Sums of squares for the gap of a 6-state chain with a matrix-product ground state

On an infinite chain with the states |0⟩, |1⟩, |2⟩, |3⟩, |4⟩, |5⟩, Ω has amplitudes ⋯A(s₁)A(s₂)⋯, where
A(0) = [[0,1,0], [0,0,−2], [0,0,0]]
A(1) = [[0,3,0], [0,0,2], [0,0,0]]
A(2) = [[0,0,0], [0,0,0], [2,0,0]]
A(3) = [[0,0,0], [0,0,0], [0,1,0]]
A(4) = [[1,0,0], [0,−1,0], [0,0,1]]
A(5) = [[0,0,2], [0,0,0], [0,0,0]]
In H = Σhᵢ, each h = P₁ + P₂ + P₃ + 2P₄ + 2P₅ + P₆ + P₇ acts on 2 adjacent sites. The P's project on the spans of these orthogonal vectors (squared norms in brackets):
P₁: φ₁ = |05⟩ (1); φ₂ = |15⟩ (1); φ₃ = |22⟩ (1); φ₄ = |23⟩ (1); φ₅ = |32⟩ (1); φ₆ = |33⟩ (1); φ₇ = |35⟩ (1); φ₈ = |50⟩ (1); φ₉ = |51⟩ (1); φ₁₀ = |55⟩ (1)
P₂: φ₁₁ = |00⟩ + |01⟩ (2); φ₁₂ = |10⟩ + |11⟩ (2); φ₁₃ = |45⟩ − |54⟩ (2); φ₁₄ = |00⟩ − |01⟩ + |45⟩ + |54⟩ (4); φ₁₅ = 3|00⟩ − 3|01⟩ − 2|10⟩ + 2|11⟩ − 3|45⟩ − 3|54⟩ (44)
P₃: φ₁₆ = |02⟩ + |12⟩ (2)
P₄: φ₁₇ = |03⟩ + |13⟩ (2); φ₁₈ = |30⟩ + |31⟩ (2); φ₁₉ = |25⟩ + |30⟩ − |31⟩ (3); φ₂₀ = 3|03⟩ − 3|13⟩ − 2|25⟩ + |30⟩ − |31⟩ + 12|44⟩ − 3|52⟩ (177)
P₅: φ₂₁ = |04⟩ + |40⟩ (2); φ₂₂ = |14⟩ + |41⟩ (2); φ₂₃ = |04⟩ + |14⟩ − |40⟩ − |41⟩ + 4|53⟩ (20)
P₆: φ₂₄ = |34⟩ + |43⟩ (2); φ₂₅ = |20⟩ + |34⟩ − |43⟩ (3); φ₂₆ = 2|20⟩ − |21⟩ − |34⟩ + |43⟩ (7)
P₇: φ₂₇ = |24⟩ − |42⟩ (2)
Bound the bulk gap Δ.

All bounds are rounded outwards (lower ones down, upper ones up). The percentage width comes from the printed bounds, as does the percentage after “at least”, which is rounded down.

The entries of A(s₁)A(s₂) give the 2-site states that occur in Ω:
(1,1): |44⟩ + 4|52⟩
(1,2): −|04⟩ − 3|14⟩ + |40⟩ + 3|41⟩ + 2|53⟩
(1,3): −2|00⟩ + 2|01⟩ − 6|10⟩ + 6|11⟩ + 2|45⟩ + 2|54⟩
(2,1): −4|02⟩ + 4|12⟩
(2,2): −2|03⟩ + 2|13⟩ + |44⟩
(2,3): −2|04⟩ + 2|14⟩ + 2|40⟩ − 2|41⟩
(3,1): 2|24⟩ + 2|42⟩
(3,2): 2|20⟩ + 6|21⟩ − |34⟩ + |43⟩
(3,3): 4|25⟩ − 2|30⟩ + 2|31⟩ + |44⟩
They span 9 of 36 dimensions. Products of length 2 span all 3×3 matrices and 3 sites have exactly 9 zero-energy states. So on any longer stretch those differ only by their end indices, and Ω is the infinite chain's only one.

The transfer map E(X) = ΣA(s)XA(s)ᵀ is [[1,10,4], [0,1,8], [4,1,1]] on X₁₁,X₂₂,X₃₃, [[−1,4], [0,−1]] on X₁₂,X₂₃ (likewise transposed) and 1 on X₁₃ (likewise transposed). From (x + 1)⁴(x − 1)²(x − 9)(x² + 6x + 33) = 0 its top eigenvalue is λ = 9, with left eigenvector L = diag(2, 3, 4) and right R = diag(7, 4, 4). The next in modulus is 5.745e^(±0.67πi), so the correlation length is 2.23.

Upper bound. Superpose, with phases zˣ = e^(ikx), the states in which site x has B in place of A, where B(0) = e₁₂, B(1) = 3e₁₂, B(2) = −3e₃₁, B(3) = −e₃₂, B(4) = −e₂₂ − e₃₃, B(5) = 0 in matrix units eᵢⱼ. A term of H feels only the copies with B under it, and each φ with N ≠ 0 contributes:
φ | N = ⟨φ|BA + zAB⟩ | weight × tr(N†LNR)/‖φ‖²
φ₁₃ | 2ze₁₃ | 16
φ₁₄ | (−4−2z)e₁₃ | 40 + 32 cos k
φ₁₅ | (12+6z)e₁₃ | 360/11 + (288/11) cos k
φ₁₉ | −2e₃₃ | 128/3
φ₂₀ | 18ze₁₁ + (12+24z)e₂₂ + (4−12z)e₃₃ | 31472/177 + (3584/59) cos k
φ₂₁ | −e₁₂ + (2+2z)e₂₃ | 104 + 96 cos k
φ₂₂ | −3e₁₂ + (−2−2z)e₂₃ | 168 + 96 cos k
φ₂₃ | (−4−16z)e₁₂ | 1088/5 + (512/5) cos k
φ₂₄ | −2ze₃₂ | 32
φ₂₅ | (−1+2z)e₃₂ | 80/3 − (64/3) cos k
φ₂₆ | (1−2z)e₃₂ | 80/7 − (64/7) cos k
φ₂₇ | (−1+3z)e₃₁ | 140 − 84 cos k
The sum 1008.9 + 298.85 cos k, over λ²tr(LR) = 3402, is the energy per site: 0.2526 at k = 2π/3. Less their component −2/7 along Ω, copies 0,1,2,3 sites apart overlap by 0.913, −374/1323, −0.248, 0.281, and the Fourier sum of all overlaps is the squared norm per site, 2.397. So Δ ≤ 0.106. The single mode Σₓe^(ikx)(Oₓ − ⟨O⟩)Ω with O = |2⟩⟨2| and k = 2π/3 gives 0.231. Optimizing B on 1, 2 sites (45, 270 parameters, 0.4 s) gives Δ ≤ 0.0951, 0.0854 at k = 2π/3.

Lower bounds. Let εₘ be the least nonzero level of m consecutive terms with open ends. Terms more than 1 apart commute, so their products are ≥ 0, and ‖h‖ ≤ 2. Squaring the block and adding its translates, as Knabe did, then gives Δ ≥ (mεₘ − 2)/(m − 1), which no length below makes positive. More flexibly, a semidefinite program makes Σᵢⱼhᵢhⱼ/(m − |i − j|) − γΣhᵢ/m + Y⊗1 − 1⊗Y ≥ 0 on the block, where Y acts on the excited states of m − 1 terms, within each class of strings that they connect. Over all translates Y cancels and only distant products are missing, so H² ≥ γH and Δ ≥ γ.
m | largest matrix | εₘ ≥ | unknowns in Y | γ | seconds
2 | 34 | 0.1192 | 49 | fails (≈ −0.50) | 0.1
3 | 181 | 0.1072 | 2122 | 0.0148 | 9.7

What mattered at m = 3. Each version of that inequality is limited by a worst block state (uncertified), whose products at distance 0, 1, … add up to about the best γ, in units of its energy. With Y = 0 it has 39, 52, 9% of its energy on successive terms, whereas Y forces equal shares.
version | % of its energy in the leading parts of h | products by distance | γ
Y = 0 | P₅: 30, P₄: 24, P₂: 22, P₆: 16, the rest: 8 | 1.533, −2.152, 0.075 | none
no products beyond distance 1 | P₅: 27, P₂: 22, P₆: 19, P₄: 19, the rest: 13 | 1.464, −1.662 | none
full | P₅: 27, P₂: 21, P₆: 19, P₄: 17, the rest: 16 | 1.4401, −1.5040, 0.0787 | 0.0148
The best trial state puts 1, 13, <1, 14, 33, 12, 27% of its energy in P₁, P₂, P₃, P₄, P₅, P₆, P₇.

So 0.0148 ≤ Δ ≤ 0.0854, a width of 83% of the upper bound. The level ε₃ exceeds Δ by at least 25%. A ring of 5 sites has gap 0.128 (uncertified), but these bounds are for the infinite chain.